The transverse-field Ising model on an 8-site fragment of the face-centred cubic lattice, at Γ = 1

With Pauli matrices on 8 sites, H = C − Γ Σ Xᵢ and C = Σ J ZᵢZⱼ over 14 bonds:
J = −1 on 1–2, 1–4, 1–5, 2–3, 2–4, 2–5, 2–6, 3–6, 4–5, 4–6, 4–7, 4–8, 6–8, 7–8
Bound the lowest energy E₀.

Bounds are rounded outwards (lower ones down, upper ones up), and the values g(b) are rounded down before they are summed. Errors come from the printed bounds.

C is least, −14, in 2 configurations, such as all up. So −14 − 8×1 = −22 ≤ E₀ ≤ −14. Give each site half of its bonds' energy, of size at most ½Σ|J|. Xᵢ anticommutes with that, so E₀ ≥ −2×√(1² + 1²) − 3×√(1² + 1.5²) − √(1² + 2²) − √(1² + 2.5²) − √(1² + 3²) ≥ −16.328.

No off-diagonal element is positive, so E₀ ≥ min Hψ/ψ over configurations, for any ψ > 0 (Barta). Take ψ = r^(C/2) with r = 0.681. If flipping site i raises C by 2bᵢ, then Hψ/ψ = Σ g(bᵢ) with g(b) = −b/2 − 0.681ᵇ, which is at least −3.1 at b = 6, −2.647 at 5, −2.216 at 4, −1.816 at 3, −1.464 at 2, −1.181 at 1, −1 at 0, −0.969 at −1, −1.157 at −2, −1.667 at −3, −2.65 at −4, −4.328 at −5, −7.026 at −6. The worst configuration at each value of C:
C | configurations | down spins of the worst | Hψ/ψ
−14 | 2 | {} | g(6) + g(5) + g(4) + 3g(3) + 2g(2) ≥ −16.339
−10 | 4 | {7} | g(5) + 2g(4) + 2g(3) + g(2) + g(1) + g(−2) ≥ −14.513
−8 | 8 | {1…7} | g(5) + g(4) + 2g(3) + 2g(2) + g(0) + g(−3) ≥ −14.09
−6 | 8 | {6} | g(4) + 3g(3) + g(2) + g(1) + g(0) + g(−4) ≥ −13.959
−4 | 32 | {2} | g(4) + g(3) + 2g(2) + 2g(1) + g(0) + g(−5) ≥ −14.65
−2 | 36 | {4} | g(3) + 2g(2) + 3g(1) + g(0) + g(−6) ≥ −16.313
0 | 40 | {2,7} | 2g(2) + 3g(1) + g(0) + g(−2) + g(−5) ≥ −12.956
2 | 70 | {3,4} | 4g(1) + 2g(0) + g(−2) + g(−6) ≥ −14.907
4 | 48 | {1,6,7} | 2g(1) + 2g(0) + g(−1) + g(−2) + g(−3) + g(−4) ≥ −10.805
6 | 8 | {1,5,6,7} | g(0) + 4g(−1) + 2g(−2) + g(−4) ≥ −9.84
So Barta's bound is E₀ ≥ −16.339.

The eigenvector certifies −15.30035 ≤ E₀ ≤ −15.30034. It has mean X ≈ 0.32, and weight ≈ 0.79 on the 2 minima of C. Optimized Barta and Rayleigh bounds, with sizes counted after symmetry, and errors from that upper end relative to the 1.30034 that it gains below −14:
  log ψ ∝ C (1 parameter): −16.334 (79%) and −15.093 (16%)
  a weight per bond (12 parameters): −15.597 (23%) and −15.161 (11%)
  + ZᵢZⱼ at distance 2 (21 parameters): −15.433 (10%) and −15.244 (4.3%)
  + all ZᵢZⱼ (22 parameters): −15.417 (9.0%) and −15.245 (4.3%)
  + any function of each bᵢ (33 parameters): −15.315 (1.1%) and −15.2989 (0.11%)
Minimizing ⟨H⟩ subject only to ⟨O†O⟩ ≥ 0 needs no enumeration. It gives −15.487 (14%; 73 moments) with O spanned by 1 and single Paulis, −15.487 (14%; 168 moments) with bond ZZ too and −15.3073 (0.54%; 945 moments, 0.4 s) with all bond strings.

The two simple lower bounds at other fields, each retuned:
Γ | anticommutation ≥ | r | Barta ≥ | E₀ ≤
0.25 | −14.17 | 0.53 | −14.29 | −14.08
3 | −28.15 | 0.837 | −27.23 | −25.72
10 | −81.39 | 0.949 | −80.77 | −80.38